Temple and Lehmann bounds for a donor with a Gaussian central cell in the s wave

In the continuum in three dimensions, H = −½∇² + V(r) in atomic units, with V(r) = −1/r − 0.5e^(−r²). Bound the lowest level E with ℓ = 0, using N-term polynomials in r times r e^(−1.25r) or in r² times r e^(−0.4r²) as reduced radial functions. Errors are relative to the binding energy.

Bounds are rounded outwards (lower ones down, upper ones up), and Temple's parameter ρ is rounded down. Errors and the gap come from the printed numbers.

Temple's bound, E ≥ ⟨H⟩ − σ²/(ρ − ⟨H⟩) with σ² = ⟨H²⟩ − ⟨H⟩², follows from (H − E)(H − ρ) ≥ 0. It needs a ρ above ⟨H⟩ and no higher than the rest of this sector's spectrum. Interval arithmetic shows V ≥ −1.215/r. That Coulomb potential, a constant plus ½[−b/r] with b = 2.43, adds ½[−b²/(2n + 2)²] to that constant for n nodes. It therefore has its second level at ½[−(2.43/4)²] ≈ −0.1845, so take ρ = −0.19. For reference, node counting gives −0.65674433 < E < −0.65674432. The tables give the N-term Ritz upper bound, that state's variance and Temple bound, and Lehmann's lower bound. Brackets give errors from the middle of the node count's interval.

For u = r e^(−1.25r), Hu/u = 0.25/r − 0.78125 − 0.5e^(−r²). ⟨1/r⟩ = 5/4 = 1.25 and ⟨e^(−r²)⟩ ≈ 0.369707, so ⟨H⟩ ≈ −0.653604. The square is 0.0625/r² − 0.390625/r + 0.6103515625 − 0.25e^(−r²)/r + 0.78125e^(−r²) + 0.25e^(−2r²), so ⟨H²⟩ ≈ 0.195313 − 0.488281 + 0.610352 − 0.180726 + 0.288834 + 0.056696 ≈ 0.48219 and σ² ≈ 0.05499. Temple subtracts 0.05499/0.4636 ≈ 0.1186.
With u normalized and ru added, the matrices of 1, H and H² are S ≈ [[1, 1.2], [1.2, 1.92]], H ≈ [[−0.653604, −0.817885], [−0.817885, −0.814299]] and G ≈ [[0.482187, 0.303164], [0.303164, 1.72643]]. From the unrounded entries, Ritz's equation is λ² + 0.2214460λ − 0.2848064 ≈ 0. Lehmann's bound, the best Temple bound in the span, is the root below ρ of det(G − ρH − λ(H − ρS)), here λ² − 5.124433λ − 3.874915 ≈ 0.
N | Ritz | its σ² | its Temple bound | Lehmann
1 | −0.6536 (0.48%) | 0.0550 | −0.773 (18%) | −0.773 (18%)
2 | −0.65576 (0.15%) | 0.0229 | −0.705 (7.3%) | −0.669 (1.9%)
3 | −0.65613 (0.094%) | 0.0112 | −0.681 (3.7%) | −0.6606 (0.59%)
4 | −0.65657 (0.027%) | 0.00190 | −0.6607 (0.60%) | −0.65739 (0.098%)
6 | −0.6567363 (0.0012%) | 0.000625 | −0.6581 (0.21%) | −0.65713 (0.059%)
8 | −0.6567385 (0.00089%) | 0.000401 | −0.65760 (0.13%) | −0.656838 (0.014%)
At N = 8 (1.9 s), the Ritz state's innermost 1% of probability carries 85% of σ², and its outermost 1% carries under 1%. The node count's ρ = −0.138 would take Lehmann's bound to −0.656817 (0.011%).

For u = r e^(−0.4r²), Hu/u = −1/r + 1.2 − 0.32r² − 0.5e^(−r²). ⟨1/r⟩ = 0.8√5/√π ≈ 1.009253, ⟨r²⟩ = 15/8 = 1.875 and ⟨e^(−r²)⟩ = 8/27 ≈ 0.2962963, so ⟨H⟩ ≈ −0.557401. The square is 1/r² − 2.4/r + 1.44 + 0.64r − 0.768r² + 0.1024r⁴ + e^(−r²)/r − 1.2e^(−r²) + 0.32r²e^(−r²) + 0.25e^(−2r²), so ⟨H²⟩ ≈ 1.6000 − 2.4222 + 1.4400 + 0.8074 − 1.4400 + 0.6000 + 0.4486 − 0.3556 + 0.0790 + 0.0382 ≈ 0.7954 and σ² ≈ 0.4847. Temple subtracts 0.4847/0.3674 ≈ 1.319.
Adding r²u gives S ≈ [[1, 1.875], [1.875, 5.85938]], H ≈ [[−0.557401, −1.01002], [−1.01002, −0.747258]] and G ≈ [[0.795389, 0.955009], [0.955009, 3.15655]]. From the unrounded entries, Ritz's equation is λ² + 0.0962963λ − 0.257546 ≈ 0. Lehmann's is λ² + 0.253793λ − 2.66270 ≈ 0.
N | Ritz | its σ² | its Temple bound | Lehmann
1 | −0.557 (15%) | 0.485 | −1.88 (186%) | −1.88 (186%)
2 | −0.557 (15%) | 0.500 | −1.92 (192%) | −1.77 (170%)
3 | −0.617 (6.1%) | 0.445 | −1.66 (153%) | −1.342 (104%)
4 | −0.620 (5.6%) | 0.458 | −1.69 (157%) | −1.320 (101%)
6 | −0.636 (3.2%) | 0.4363 | −1.615 (146%) | −1.182 (80%)
8 | −0.6428 (2.1%) | 0.418 | −1.566 (138%) | −1.109 (69%)
At N = 8 (80 ms), the Ritz state's innermost 1% of probability carries 81% of σ², and its outermost 1% carries 1%.

With ρ = −0.19, the tables give at best −0.656838 ≤ E ≤ −0.6567385, a gap of 0.015%.